The monomer–dimer gas on a two-dimensional net with coordination 4 and 5

The infinite net has sites A, B and C in each cell (r₁,r₂). The bonds are A–B, A–B(−1,0), A–C, A–C(0,−1), B–C, B–C(1,0), B–C(0,−1) and their translates, where a bare letter means cell 0. Dimers cover bonds, no two sharing a site, with activity z = 2. Bound the pressure p = lim (ln Z)/N per site.

Bounds are rounded outwards (lower ones down, upper ones up). Gaps and percentages come from the printed numbers.

By Heilmann–Lieb the matching polynomial's roots are real, with squares x ≤ 4(5 − 1) = 16. So p is the mean of g(x) = ½ ln(1 + 2x), whose derivatives alternate in sign. By Godsil, ⟨xᵏ⟩ counts closed walks of length 2k on the tree of self-avoiding paths.

From A, the paths of 1, 2, … steps number 4, 16, 54, 182, 604, and the closed walks of 2, 4, … steps 4, 4² + 4×4 = 32, 4³ + 2×4×16 + 4×4² + 54 = 310, then 3280 and 36514.
From B or C, the paths of 1, 2, … steps number 5, 18, 60, 198, 653, and the closed walks of 2, 4, … steps 5, 5² + 2×3 + 3×4 = 43, 5³ + 2×5×18 + 2×3² + 3×4² + 60 = 431, then 4651 and 52445.
With three rings of 3 bonds per cell, the mean first departs from that on the tree of all non-reversing paths at k = 3: 1190/3 − 6×3/3 = 1172/3.

For k = 0, 1, …, the moments mₖ = ⟨xᵏ⟩ begin 1, 14/3, 118/3, 1172/3, 4194, 141404/3, 1638136/3, 19392100/3. The means of (16 − x)xᵏ begin 34/3, 106/3, 716/3, 6170/3, 59908/3, 624328/3.

A Gauss, Radau or Lobatto rule replaces the spectrum by a few weighted nodes with the same moments up to order K, fixing none, one or both ends of x's range as nodes. The others are the roots of a polynomial that is orthogonal under the weight which vanishes at those ends. The rule integrates a Hermite interpolant of g, whose remainder has one sign, so rules with a node at 0 give lower bounds and the others upper bounds.
K = 1: Lobatto gives (17/24) g(0) + (7/24) g(16), so p ≥ 0.509.
   Gauss gives g(14/3), so p ≤ 1.168.
K = 2: Radau gives (79/177) g(0) + (98/177) g(59/7), so p ≥ 0.797.
   Radau gives (578/657) g(53/17) + (79/657) g(16) ≈ 0.871 + 0.210, so p ≤ 1.081.
K = 3: Lobatto gives 0.3814 g(0) + 0.5658 g(358/53) + (207/3920) g(16) ≈ 0 + 0.757 + 0.092, so p ≥ 0.849.
   Gauss, from the roots of 79x² − 932x + 1242, gives 0.6411 g(1.531) + 0.3589 g(10.27) ≈ 0.4493 + 0.5509, so p ≤ 1.001.
K = 4: Radau, from the roots of 621x² − 9463x + 27773, gives 0.28943 g(0) + 0.45763 g(3.968) + 0.25294 g(11.27) ≈ 0 + 0.501 + 0.399, so p ≥ 0.900.
   Radau, from the roots of 3277x² − 33471x + 35341, gives 0.57747 g(1.1959) + 0.3988 g(9.018) + 0.02373 g(16) ≈ 0.3526 + 0.5875 + 0.0415, so p ≤ 0.982.
K = 5: Lobatto, from the roots of 35341x² − 483132x + 1206307, gives 0.2609 g(0) + 0.43234 g(3.2874) + 0.29605 g(10.383) + 0.01072 g(16) ≈ 0 + 0.4377 + 0.4560 + 0.0187, so p ≥ 0.912.
   Gauss, from the roots of 3445x³ − 64294x² + 293257x − 185482, gives 0.4664 g(0.7512) + 0.3459 g(6.034) + 0.1877 g(11.88) ≈ 0.214 + 0.445 + 0.301, so p ≤ 0.960.
K = 6: Radau, from the roots of 649187x³ − 14308145x² + 88670420x − 133002461, gives 0.2134 g(0) + 0.36709 g(2.2076) + 0.2744 g(7.565) + 0.1451 g(12.27) ≈ 0 + 0.3100 + 0.3815 + 0.2351, so p ≥ 0.926.
   Radau, from the roots of 2517767x³ − 43132693x² + 174937316x − 93969697, gives 0.43132 g(0.63202) + 0.33768 g(5.2491) + 0.226214 g(11.2502) + 0.004788 g(16) ≈ 0.17623 + 0.41234 + 0.35708 + 0.00837, so p ≤ 0.955.

Gaps are relative to the last row's midpoint, p ≈ 0.939, and some odd K are skipped.
K | p ≥ | p ≤ | gap/p
6 | 0.926 | 0.955 | 3.1%
7 | 0.930 | 0.947 | 1.8%
8 | 0.9347 | 0.9448 | 1.1%
10 | 0.9375 | 0.9414 | 0.42%
12 | 0.9386 | 0.9402 | 0.17%
13 | 0.93880 | 0.93976 | 0.10%
These rules and 13 exact moments took 0.9 s. The Mayer series begins 14/3 − 118/3 + 4688/9 − 8388 ≈ −7902, with growing terms. At K = 8, knowing only x ≤ 32 gives p ≤ 0.9458, and having no ceiling p ≤ 0.9466, which multiply the gap by 1.1 and 1.2.

The covered share of the sites is ρ = ⟨zx/(1 + zx)⟩. Its derivatives in x alternate too, and the rules without the top node are Padé approximants. These are the first few.
ρ ≤ 14z/(3 + 14z) ≤ 0.9033
ρ ≥ 98z/(21 + 177z) ≥ 0.5226
ρ ≤ (1106z + 3726z²)/(237 + 2796z + 3726z²) ≤ 0.8256
ρ ≥ (8694z + 59204z²)/(1863 + 28389z + 83319z²) ≥ 0.6486
ρ ≤ (48230z + 493606z² + 556446z³)/(10335 + 192882z + 879771z² + 556446z³) ≤ 0.7796
K = 13 gives 0.7297 ≤ ρ ≤ 0.7349. The Bethe approximation, which ignores rings, gives p ≈ 0.9454, and that lies 0.60% of p above the upper bound.